A ground-state bootstrap for a spin-½ chain with XXZ, ZXX, YYZ and ZYY terms

Each site n ∈ ℤ has a spin ½, with Pauli matrices Xₙ, Yₙ, Zₙ, and

H = Σₙ [−XₙXₙ₊₁Zₙ₊₂ − ZₙXₙ₊₁Xₙ₊₂ + 0.5 (YₙYₙ₊₁Zₙ₊₂ + ZₙYₙ₊₁Yₙ₊₂)].

Without a trial state, bound ⟨ZₙYₙ₊₁Yₙ₊₂⟩ and the energy per site, e, in every translation-invariant ground state.

Bounds are rounded outwards (lower ones down, upper ones up). Widths and percentages come from the printed bounds.

A ground state is stationary and no local operator A can lower its energy, so ⟨[H, A]⟩ = 0 and ⟨A†[H, A]⟩ ≥ 0. Here

[H, Xₙ] = 2i(−Xₙ₋₂Xₙ₋₁Yₙ + 0.5Yₙ₋₂Yₙ₋₁Yₙ − 0.5Zₙ₋₂Yₙ₋₁Zₙ − 0.5Yₙ₋₁ZₙZₙ₊₁ − 0.5Zₙ₋₁ZₙYₙ₊₁ − YₙXₙ₊₁Xₙ₊₂ + 0.5YₙYₙ₊₁Yₙ₊₂ − 0.5ZₙYₙ₊₁Zₙ₊₂),
[H, Yₙ] = 2i(Xₙ₋₂Xₙ₋₁Xₙ − 0.5Yₙ₋₂Yₙ₋₁Xₙ − Zₙ₋₂Xₙ₋₁Zₙ − Xₙ₋₁ZₙZₙ₊₁ − Zₙ₋₁ZₙXₙ₊₁ + XₙXₙ₊₁Xₙ₊₂ − 0.5XₙYₙ₊₁Yₙ₊₂ − ZₙXₙ₊₁Zₙ₊₂),
[H, Zₙ] = 2i(Zₙ₋₂Xₙ₋₁Yₙ + 0.5Zₙ₋₂Yₙ₋₁Xₙ + Xₙ₋₁YₙZₙ₊₁ + 0.5Yₙ₋₁XₙZₙ₊₁ + 0.5Zₙ₋₁XₙYₙ₊₁ + Zₙ₋₁YₙXₙ₊₁ + 0.5XₙYₙ₊₁Zₙ₊₂ + YₙXₙ₊₁Zₙ₊₂).

A semidefinite program over locally translation-invariant density matrices on four spins gives only ⟨ZₙYₙ₊₁Yₙ₊₂⟩ ≤ 0.708. Each line adds one equation, or the real part of one inequality, rescaled and with its strings translated to the origin. It was picked for its gain and brevity, from up to 12 violated ones tried at that step. Its value at the previous optimum and the program's new bound follow.
- A = X₁: ⟨2X₁X₂Z₃ − 3Y₁Y₂Z₃ + 2Z₁X₂X₃ − 3Z₁Y₂Y₃⟩ ≥ 0 (was −1.81), and still ⟨ZₙYₙ₊₁Yₙ₊₂⟩ ≤ 0.708.
- A = Z₁X₂: ⟨2X₁X₂Z₃ − Y₁Y₂Z₃ + 6Z₁X₂X₃ − 3Z₁Y₂Y₃⟩ ≥ 0 (was −1.06), and still ⟨ZₙYₙ₊₁Yₙ₊₂⟩ ≤ 0.708.
- A = X₁Y₂: ⟨4X₁X₂Z₃ − Y₁Y₂Z₃ + 2Z₁X₂X₃ − 2Z₁Y₂Y₃⟩ ≥ 0 (was −1.02), and now ⟨ZₙYₙ₊₁Yₙ₊₂⟩ ≤ 0.707.
- A = Y₁X₂: ⟨3Z₁Z₂ − 2X₁X₃ − Y₁Y₃ + 3Z₁Z₃ − 2X₁X₂X₃X₄ + 3Y₁Y₂X₃X₄ − Y₁Y₂Y₃Y₄ + Y₁Z₂Y₃Z₄ + 2Z₁X₂Z₃X₄⟩ = 0 (was 1.31), and now ⟨ZₙYₙ₊₁Yₙ₊₂⟩ ≤ 0.695.

Starting afresh from e ≤ 2.122:
- A = Y₂ + iZ₁X₂: ⟨4X₁X₂Z₃ − 3Y₁Y₂Z₃ + 6Z₁X₂X₃ − 4Z₁Y₂Y₃ + 2Z₁X₃X₄ − Z₁Y₃Y₄⟩ ≥ 0 (was −14.14), and now e ≤ 0.569.
- A = X₁Z₂: ⟨6X₁X₂Z₃ − 3Y₁Y₂Z₃ + 2Z₁X₂X₃ − Z₁Y₂Y₃⟩ ≥ 0 (was −4.93), and now e ≤ 0.293.
- A = Y₂ − 3iZ₁X₂: ⟨12X₁X₂Z₃ + Y₁Y₂Z₃ + 30Z₁X₂X₃ − 8Z₁Y₂Y₃ − 6Z₁X₃X₄ + 3Z₁Y₃Y₄⟩ ≥ 0 (was −19.67), and now e ≤ 0.071.
The short conditions tried left ⟨ZₙYₙ₊₁Yₙ₊₂⟩ ≥ −0.708 almost or wholly unchanged.

The state may be averaged over complex conjugation and over the Pauli strings that commute with H, which settles many equations. With the remaining ones that fit the window (for single strings A within it), and the inequalities of all A on k adjacent spins, the bounds are as follows. Widths are those of e, relative to the estimate |e| ≈ 1.42945 from the trial state below.

spins | k | equations | ⟨ZₙYₙ₊₁Yₙ₊₂⟩ | e | width / |e| | time
3 | 1 | 0 | −1 to 1 | −2.237 to 0.001 | 157% | 0.06 s
4 | 2 | 2 | −0.708 to 0.669 | −2.122 to 0.001 | 149% | 0.1 s
5 | 3 | 4 | −0.549 to 0.403 | −1.534 to −0.492 | 73% | 0.4 s
6 | 4 | 18 | −0.512 to 0.176 | −1.5022 to −0.776 | 51% | 6 s

A matrix-product state of bond dimension 32 has ⟨ZₙYₙ₊₁Yₙ₊₂⟩ = −0.4634 and proves e ≤ −1.42945. On six spins:

conditions | ⟨ZₙYₙ₊₁Yₙ₊₂⟩
equations only | −0.578 to 0.578
equations, k = 1 | −0.578 to 0.578
equations, k = 2 | −0.573 to 0.532
equations, k = 3 | −0.535 to 0.355
equations, k = 4 | −0.512 to 0.176
e ≤ −1.42945 only | −0.524 to −0.333
equations, k = 4, e ≤ −1.42945 | −0.510 to −0.355

The interval from commutators, of width 0.688, is 3.6 times wider than the one from the trial energy, of width 0.191. On six spins positivity alone gives e ≥ −1.5155, and commutators raise that to −1.5022, closing about 15% of its gap to −1.42945. Without a trial state, the best bounds are −0.512 ≤ ⟨ZₙYₙ₊₁Yₙ₊₂⟩ ≤ 0.176 and −1.5022 ≤ e ≤ −0.776. They come from the first table's row for six spins. The programs' certificates are not printed.